A lower bound from overlapping impurity models for [5]dendralene in the Hubbard model

The molecule is C₁₀H₁₂, with the SMILES C=CC(=C)C(=C)C(=C)C=C. Its 10 carbons, numbered in that order, have one π orbital each, and the nine bonds are 1–2–3–4, 5–6, 7–8, 9–10, 3–5, 5–7 and 7–9. The Hamiltonian is H = −Σ tᵢⱼhᵢⱼ + U Σ nᵢ↑nᵢ↓, where hᵢⱼ = Σσ (c†ᵢσ cⱼσ + h.c.) hops along a bond. The hopping tᵢⱼ is 0.9 on 2–3, 3–5, 5–7 and 7–9, and 1.1 on the other bonds, with U = 2.

We bound E₀, the lowest energy of this finite lattice model with 10 π electrons, by writing H as small impurity models plus free electrons.

Bounds are rounded outwards (lower ones down, upper ones up). Gaps and their percentages come from the printed numbers.

The Hückel levels are ±2.128, ±1.638, ±1.100, ±0.738 and ±0.569, so 10 free electrons close a shell below a gap of 1.138. The best determinant found, which breaks spin symmetry with |n↑ − n↓| up to 0.37, gives −7.360 and a Lanczos vector of spin 0 over 63,504 determinants gives E₀ ≤ −8.257. The difference, 0.897, serves as the correlation energy.

Let P be the spin-summed density matrix of free electrons at a temperature τ. For τ = 0.5, the best of seven tried for single atoms, the chemical potential is 0.00 and the occupations, each rounded from its full value, are 1.97, 1.93, 1.80, 1.63, 1.51, 0.49, 0.37, 0.20, 0.07 and 0.03. In P, atom i is tied to just one other orbital, its bath fᵢ ∝ Σ Pᵢⱼcⱼ over j ≠ i. Since 2n↑n↓ = (n − 1)² + (n − 1), we take from H, for each atom, the two-orbital piece (nᵢ − 1)² − vΣσ(c†ᵢσfᵢσ + h.c.), with fᵢ normalized. What remains has no interaction, and the lowest energies of all the parts add up to a lower bound, although the fᵢ overlap. A piece's lowest energy is 0.5 − √(0.25 + 4v²). Below, fᵢ is row i of 100P, rounded and without its smallest entries, for the first of the equivalent atoms; v is tuned; and the slack is the piece's mean in the symmetry-averaged trial state less its bound.

atoms | fᵢ ∝ | v | energy ≥ | slack
1, 10 | 73c₂ − 13c₄ − 6c₅ | 0.42 | −0.4776 | 0.022
2, 9 | 73c₁ + 41c₃ − 6c₆ − 3c₇ | 0.61 | −0.8185 | 0.032
3, 7 | 66c₄ + 41c₂ + 38c₅ − 6c₈ − 3c₉ | 0.63 | −0.8556 | 0.057
4, 8 | 66c₃ − 13c₁ − 12c₆ − 6c₇ | 0.32 | −0.3122 | 0.046
5 | 67c₆ + 38c₃ + 38c₇ − 6c₁ − 6c₁₀ | 0.66 | −0.9116 | 0.054
6 | 67c₅ − 12c₄ − 12c₈ − 6c₂ − 6c₉ | 0.34 | −0.3441 | 0.043

The 10 pieces add up to at least −6.1835. H's one-body matrix less theirs has eigenvalues e = ±0.8017, ±0.4112, ±0.0943, ±0.0075 and ±0.0001, and the remainder is Σ e(n − 1) over those orbitals. With 10 electrons Σ e(n − 1) is at least −2.630, so E₀ ≥ −2.63 − 6.1835 = −8.8135. The 10 pieces' slacks add up to 0.411, which is 74% of the 0.5565 between this and the upper bound. The pieces take so much hopping that the gap at the Fermi level shrinks from 1.138 to almost nothing in the remainder.

With P unrounded, τ sets how far the baths reach. A piece can also be a bond with its baths (orthogonalized to it and each other), any one-body terms and tuned shares of U. Each bound is found and verified in about 0.08 s for atoms and 0.3 s for bonds, and gaps are shares of the correlation energy.

τ | neighbours' share of Σ Pᵢⱼ², i ≠ j | E₀ ≥ from 10 atoms | gap | E₀ ≥ from 9 bonds | gap
0.1 | 90% | −8.988 | 81% | −8.335 | 8.7%
0.2 | 92% | −8.912 | 73% | −8.350 | 10%
0.3 | 94% | −8.828 | 64% | −8.359 | 11%
0.5 | 97% | −8.805 | 61% | −8.347 | 10%
0.7 | 99% | −8.873 | 69% | −8.332 | 8.4%
1 | 99.5% | −8.993 | 82% | −8.320 | 7.0%
2 | >99.9% | −9.194 | 104% | −8.323 | 7.4%

At τ = 1, the 11 connected triples with their baths (up to six orbitals, 15 s) give E₀ ≥ −8.294, a gap of 4.1%. Without baths, the bounds and gaps are −12.347 (456%) for atoms, −10.162 (212%) for bonds, −8.974 (80%) for triples and −8.370 (13%) for connected sets of four. At best, −8.294 ≤ E₀ ≤ −8.257. At other U, the best of those temperatures give:

U | best determinant | E₀ ≤ | τ | E₀ ≥ from atoms | gap | τ | E₀ ≥ from bonds | gap
0.5 | −11.0965 | −11.1548 | 0.2 | −11.2136 | 101% | 0.1 | −11.1603 | 9.4%
1 | −9.846 | −10.078 | 0.3 | −10.280 | 87% | 0.1 | −10.100 | 9.5%
4 | −4.347 | −5.740 | 1 | −6.695 | 69% | 2 | −5.837 | 7.0%
8 | −2.284 | −3.329 | 2 | −4.222 | 85% | 2 | −3.430 | 9.7%